Ground-state bootstrap of a Fermi–Pasta–Ulam–Tsingou chain with fixed ends

On the whole of ℝ², with ħ = 1, H = ½(p_x² + p_y²) + V and
  V = −[x² + (y − x)² + y²] + 0.5[x⁴ + (y − x)⁴ + y⁴] + 3x².
Bound the ground energy E₀ on both sides.

Bounds, including derived ones, are rounded outwards (lower ones down, upper ones up). Widths, growth factors and percentages come from the printed numbers, and keep two significant digits.

Expanded, V = x⁴ − 2x³y + 3x²y² − 2xy³ + y⁴ + x² + 2xy − 2y². The ground state is invariant under (x, y) → (−x, −y). The partial derivatives of V are
  V_x = 4x³ − 6x²y + 6xy² − 2y³ + 2x + 2y
  V_y = −2x³ + 6x²y − 6xy² + 4y³ + 2x − 4y
Stationarity, ⟨[H, O]⟩ = 0, gives
  O = xp_x: ⟨p_x²⟩ = 4⟨x⁴⟩ − 6⟨x³y⟩ + 6⟨x²y²⟩ − 2⟨xy³⟩ + 2⟨x²⟩ + 2⟨xy⟩
  O = yp_y: ⟨p_y²⟩ = −2⟨x³y⟩ + 6⟨x²y²⟩ − 6⟨xy³⟩ + 4⟨y⁴⟩ + 2⟨xy⟩ − 4⟨y²⟩
  O = xp_y − yp_x: −2⟨x⁴⟩ + 2⟨x³y⟩ − 2⟨xy³⟩ + 2⟨y⁴⟩ + 2⟨x²⟩ − 6⟨xy⟩ − 2⟨y²⟩ = 0
So E₀ = ⟨ε⟩, with ε = 3x⁴ − 6x³y + 9x²y² − 6xy³ + 3y⁴ + 2x² + 4xy − 4y².

Every state has ⟨O†O⟩ ≥ 0, and the ground state also has ⟨O†[H, O]⟩ ≥ 0, as O cannot lower its energy. For O = ∂_x + W, with a polynomial W, these are ⟨P⟩ ≥ 0 and ⟨N⟩ ≥ 0, where
  P = xV_x + W² − W_x, N = ½V_xx − 2WV_x + 0.5|∇W|², and likewise in the other variables.

From below:
  O = ∂_x + 2.5x − 0.1y: P₁ = 4x⁴ − 6x³y + 6x²y² − 2xy³ + 8.25x² + 1.5xy + 0.01y² − 2.5
  O = ∂_y − 0.1x + 0.6y: P₂ = −2x³y + 6x²y² − 6xy³ + 4y⁴ + 0.01x² + 1.88xy − 3.64y² − 0.6
  ε − 0.5P₁ − 0.5P₂ = x⁴ − 2x³y + 3x²y² − 2xy³ + y⁴ − 2.13x² + 2.31xy − 2.185y² + 1.55
This equals 0.3 + vᵀGv, where the positive pivots of G's Gaussian elimination show that it is a sum of squares:
  v = (y², xy, x², 1), G = [1, −1, 0.9, −1.0925; −1, 1.2, −1, 1.155; 0.9, −1, 1, −1.065; −1.0925, 1.155, −1.065, 1.25], pivots ≈ 1.0, 0.20, 0.14, 0.019
Hence E₀ ≥ 0.3.

From above:
  O = ∂_x + 3.1x + 0.128y: N₃ = −24.8x⁴ + 36.176x³y − 35.664x²y² + 10.864xy³ + 0.512y⁴ − 6.4x² − 18.912xy + 2.488y² + 5.813192
  O = ∂_y + 0.128x + 2.68y: N₄ = 0.512x⁴ + 9.184x³y − 30.624x²y² + 31.136xy³ − 21.44y⁴ + 2.488x² − 15.696xy + 27.44y² + 1.599392
  −ε − 0.16N₃ − 0.15N₄ = 0.8912x⁴ − 1.16576x³y + 1.29984x²y² − 0.40864xy³ + 0.13408y⁴ − 1.3492x² + 1.38032xy − 0.51408y² − 1.17001952
This equals −1.88 + vᵀGv:
  v = (y², xy, x², 1), G = [0.13408, −0.20432, 0.2, −0.25704; −0.20432, 0.89984, −0.58288, 0.69016; 0.2, −0.58288, 0.8912, −0.6746; −0.25704, 0.69016, −0.6746, 0.70998048], pivots ≈ 0.13, 0.59, 0.46, 0.017
Hence E₀ ≤ 1.88.

Give weight 1 to x and y and weight 2 to each momentum. Both conditions, for all O up to a total weight, and stationarity, for products of two such O, form a semidefinite program in the moments. Its least and greatest ⟨H⟩ bound E₀, and its duals are checked exactly. The width between the bounds is relative to the zero-point energy, E₀ − min V ≈ 2.05.

constraints | free moments | lower | upper | width | seconds
⟨V⟩ with position moments only | 8 | −1.0001 | none | — | 0.01
weight 2, without ⟨O†[H, O]⟩ ≥ 0 | 7 | 0.37 | none | — | 0.02
weight 2 (8 operators) | 7 | 0.37 | 1.45 | 0.53 | 0.03
weight 3 (16 operators) | 15 | 1.034 | 1.24 | 0.10 | 0.05
weight 4 (30 operators) | 24 | 1.054557 | 1.0576 | 0.0015 | 0.1
weight 5 (50 operators) | 39 | 1.0546297 | 1.0546342 | 2.2×10⁻⁶ | 0.6
weight 6 (80 operators) | 55 | 1.05463082 | 1.05463084 | 9.8×10⁻⁹ | 2

Trial states give E₀ ≤ 1.114 (Hartree product) and E₀ ≤ 1.05463084 (44 oscillator states a variable). The bootstrap's upper bound passes the first at weight 4.

With constraints left out at weight 4, each bound's distance from the opposite end of the best interval, [1.05463082, 1.05463084], grows by the factor in brackets:

restriction | lower | upper
⟨O†O⟩ only without momenta | 0.91 (×2000) | 1.19 (×46)
⟨O†[H, O]⟩ ≥ 0 only to weight 3, stationarity kept | 1.034 (×280) | 1.24 (×62)
⟨O†O⟩ only to weight 3 | 1.0492 (×74) | 1.153 (×33)
no O of weight 4 acts on x | 1.0518 (×38) | 1.150 (×32)
no O of weight 4 acts on y | 1.038 (×230) | 1.24 (×62)

The same constraints bound other means. The further columns are uncertified.

mean of | certified at weight 4 | a loose optimum at weight 2, without ⟨O†[H, O]⟩ ≥ 0 | Hartree product state
x² | [0.20505, 0.20528] | 0.20 | 0.19
y² | [0.5017, 0.5056] | 0.90 | 0.45
xy | [0.04735, 0.04770] | 0.018 | 0 within 10⁻⁴
x⁴ | [0.12257, 0.12288] | 0.15 | 0.10
p_x² | [1.2693, 1.2710] | 1.26 | 1.31

The variance of y is at least 0.501, so the dipole sum rule makes its polarizability at least 4 × 0.501² ≥ 1.004. A Gaussian with variances 0.19 and 0.38 gives E₀ ≤ 1.175, above the best upper bound by 5.9% of the zero-point energy. The harmonic approximation min V + ½Σω, with min V ≈ −1 and ω ≈ 2, 3.46, gives 1.73, which is provably too high.